Frustrating spins 1 on a 6-site fragment of the face-centred cubic lattice

All 6 sites have spin s = 1. H = Σ J Sᵢ·Sⱼ over 9 bonds:
J = 3 on 2–4
J = 1 on 1–2, 2–5, 3–6, 4–6
J = x on 1–4, 1–5, 3–4, 4–5
As x rises from 0, bound the first point x* at which the ground state's total spin changes.

Bounds are rounded outwards (lower ones down, upper ones up), and the intercepts and slopes of the states' lines are rounded up. Percentages come from the printed bounds.

Write H = A + xB. For x ≤ 0, Lieb–Mattis applies to the sublattices {1,3,4,5} and {2,6}, of spins 4×1 = 4 and 2×1 = 2, so S = 2. Let E be the lowest energy with S = 2, and F that of the other 6 sectors. Certified diagonalization (<0.1 s) gives, at x = 0:
S | multiplets | energy ≥ | slope ⟨B⟩ ≤
0 | 15 | −8.350 | −1.395
1 | 36 | −9.061 | 2.552
2 | 40 | −9.752 | 3.479
3 | 29 | −8.190 | 3.222
4 | 15 | −5.737 | 2.790
5 | 5 | −0.788 | 3.095
The one sector left out has energy ≥ 6.999.

Split B into solvable pieces, with S(…) summing spins:
  0.5 S(1,4,5)² ≥ 0
  S₃·S₄ ≥ −1×(1 + 1) = −2
Subtract the squares' s(s+1) terms, 1.5×2 = 3. So B ≥ −2 − 3 = −5. By Weyl, F ≥ −9.061 − 5x while E's state at x = 0 gives E ≤ −9.751 + 3.479x, so x* ≥ 0.69/8.479 ≥ 0.0813.

E and F are concave, so they lie above their chords and below their states' lines ⟨A⟩ + x⟨B⟩. The spin holds while one of E's lines is under F's chords, and has changed once one of F's lines is under E's chords. A coarse scan first finds the spin changed at x = 0.5, so start there.
x = 0.5: E ≥ −8.125 with line −9.589 + 2.931x, and F ≥ −9.1 (S = 0) with line −8.287 − 1.625x.
  −9.751 + 3.479x minus F's chord is −0.69 at 0 and 1.0885 at 0.5, so x* ≥ 0.5×0.69/1.7785 ≥ 0.19.
  −8.287 − 1.625x minus E's chord is 1.465 at 0 and −0.9745 at 0.5, so x* ≤ 0.5×1.465/2.4395 ≤ 0.31.
x = 0.25: E ≥ −8.906 with line −9.724 + 3.278x, and F ≥ −8.862 (S = 1) with line −8.952 + 0.364x.
  [0, 0.25] is safe: at worst, at 0.25, −8.904 < −8.862.
  −9.724 + 3.278x minus F's chord is −0.0425 at 0.25 and 1.015 at 0.5, so x* ≥ 0.25 + 0.25×0.0425/1.0575 ≥ 0.2600.
  −8.952 + 0.364x minus E's chord is 0.045 at 0.25 and −0.645 at 0.5, so x* ≤ 0.25 + 0.25×0.045/0.69 ≤ 0.2664.
x = 0.27: E ≥ −8.8398 with line −9.719 + 3.2568x, and F ≥ −8.8548 (S = 1) with line −8.9481 + 0.3463x.
  −9.719 + 3.2568x minus F's chord is −0.0428 at 0.25 and 0.015136 at 0.27, so x* ≥ 0.25 + 0.02×0.0428/0.057936 ≥ 0.2647.
  −8.9481 + 0.3463x minus E's chord is 0.044475 at 0.25 and −0.014799 at 0.27, so x* ≤ 0.25 + 0.02×0.044475/0.059274 ≤ 0.2651.

So 0.2647 ≤ x* ≤ 0.2651. The width is 0.15% of the lower end, and Weyl's bound reached 31% of that end. To first order in x, S = 0 would cross at (−8.35 + 9.752)/(3.479 + 1.395) ≈ 0.288. Classical spins start to cant near 0.333. Further diagonalization finds a ground state with S = 1 at x = 0.266; S = 0 at x = 0.5, 1, 1.5, 2, 3 and 5; S = 1 at x = 10.